Free energy of the spin-½ transverse-field Ising ferromagnet on the dice lattice at T = 2

The infinite dice lattice has sites A, B and C in each cell (x,y). The bonds are A–B, A–B(−1,0), A–B(0,−1), B–C, B–C(−1,0), B–C(0,−1) and their translates, where a bare letter means cell 0. Each site has Pauli matrices X, Y, Z, and H is the sum of −XᵢXⱼ over bonds and −Zᵢ over sites. Bound f = −T ln tr e^(−H/T) per site.

Bounds are rounded outwards (lower ones down, upper ones up). Gaps and their scale Δ come from the printed numbers, and Δ is rounded up.

Cover the lattice with copies of a tile of N sites. The product of their Gibbs states gives Nf ≤ −T ln tr e^(−H_tile/T) + ⟨cut bonds⟩ (Gibbs–Bogoliubov). For a lower bound, put bonds related by H's symmetries in one class, and divide each coupling in the tile by the share of its class that the tiles keep. H is then the mean of that tiling's symmetric images, and as f is concave in H, Nf is at least the scaled tile's free energy.

The tile 1 = A, 2 = B, 3 = C has these levels.
even number of ↓: on ↑↑↑, ↑↓↓, ↓↑↓, ↓↓↑, [−3, −1, 0, −1; −1, 1, −1, 0; 0, −1, 1, −1; −1, 0, −1, 1] gives −3.494, −0.110, 1, 2.604
odd number of ↓: on ↑↑↓, ↑↓↑, ↓↑↑, ↓↓↓, [−1, −1, 0, −1; −1, −1, −1, 0; 0, −1, −1, −1; −1, 0, −1, 3] gives −2.604, −1, 0.110, 3.494
With them unrounded, the trace is e^(1.75) + e^(1.30) + e^(1/2) + e^(0.05) + e^(−0.05) + … ≈ 14.118, and the cut bonds average zero, so f ≤ −1.7649. Scaling 1–2, 2–3 by 3 makes the trace e^(3.258) + e^(3.159) + e^(1/2) + e^(0.40) + e^(−0.40) + … ≈ 54.03, so f ≥ −2.6597.

These are the bounds from the most compact tiles found, with times that leave out that search.
N | bonds kept | f ≥ | f ≤ | time
3 | 2 of 6 | −2.6597 | −1.7649 | <0.01 s
6 | 6 of 12 | −2.4915 | −1.8470 | <0.01 s
9 | 11 of 18 | −2.4210 | −1.9106 | 0.09 s

Now order the sites by y, then x, then letter. Give each a shield, a few earlier sites, and let h be its bonds to earlier sites plus its field. By strong subadditivity, f is at least the mean over sites of ⟨h⟩ − T[S(site and shield) − S(shield)]. Each term alone is at least −T ln λmax(R), where R is e^(−h/T) traced over the site.
A has the earlier neighbours B(−1,0), B(0,−1), and R has eigenvalues 2.255 (×2), 3.386 (×2). Its shield then grows by C(−1,0), C(0,−1).
B has the earlier neighbours A, C(−1,0), C(0,−1), and R has eigenvalues 2.521 (×6), 5.066 (×2). Its shield then grows by B(1,−1).
C has the earlier neighbour B, and R = 2.521. Its shield then grows by C(1,−1), B(2,−1), B(1,−1).
So −(2/3) ln(3.386 × 5.066 × 2.521) gives f ≥ −2.52. The Markov entropy decomposition instead minimizes that mean over density matrices that agree wherever their images under H's symmetries overlap, with shields grown to k sites. Its gap to the best tiling's f ≤ −1.9106 is given relative to Δ = 0.845, the most that the best lower bound lets f lie below −T ln 2.
k | unknown averages | f ≥ | gap/Δ | time
1 | 49 | −2.3889 | 57% | 0.1 s
2 | 59 | −2.3483 | 52% | 0.1 s
3 | 142 | −2.2941 | 45% | 0.2 s
4 | 487 | −2.2304 | 38% | 1 s

These are some uncertified averages in the density matrices that attain those bounds, with a dash where none of them holds the sites.
average | k = 1 | k = 2 | k = 4
⟨XX⟩ on A, B | 0.709 | 0.710 | 0.751
⟨Z⟩ on A | 0.294 | 0.310 | 0.314
⟨Z⟩ on B | 0.223 | 0.205 | 0.220
⟨XX⟩ on B(−1,0), B(0,−1) | 0.951 | 0.958 | 0.815
⟨XX⟩ on A, C(−1,0) | 0.914 | 0.809 | 0.650
⟨XX⟩ on C(−1,0), C(0,−1) | 0.914 | 0.690 | 0.642
⟨XX⟩ on B, C(1,−1) | – | 0.932 | 0.723

With translations as the only lattice symmetry, k = 3 gives −2.3418. For comparison, the high-temperature series −T ln 2 − (3/2)T⁻¹ − (1/12)T⁻³ is no bound. It is set beside the bounds on f here.
T | k = 3 ≥ | tiles ≤ | series
8 | −5.761 | −5.683 | −5.733
4 | −3.222 | −3.046 | −3.149
2 | −2.295 | −1.910 | −2.147
1 | −2.144 | −1.570 | −2.276
1/2 | −2.139 | −1.505 | −4.013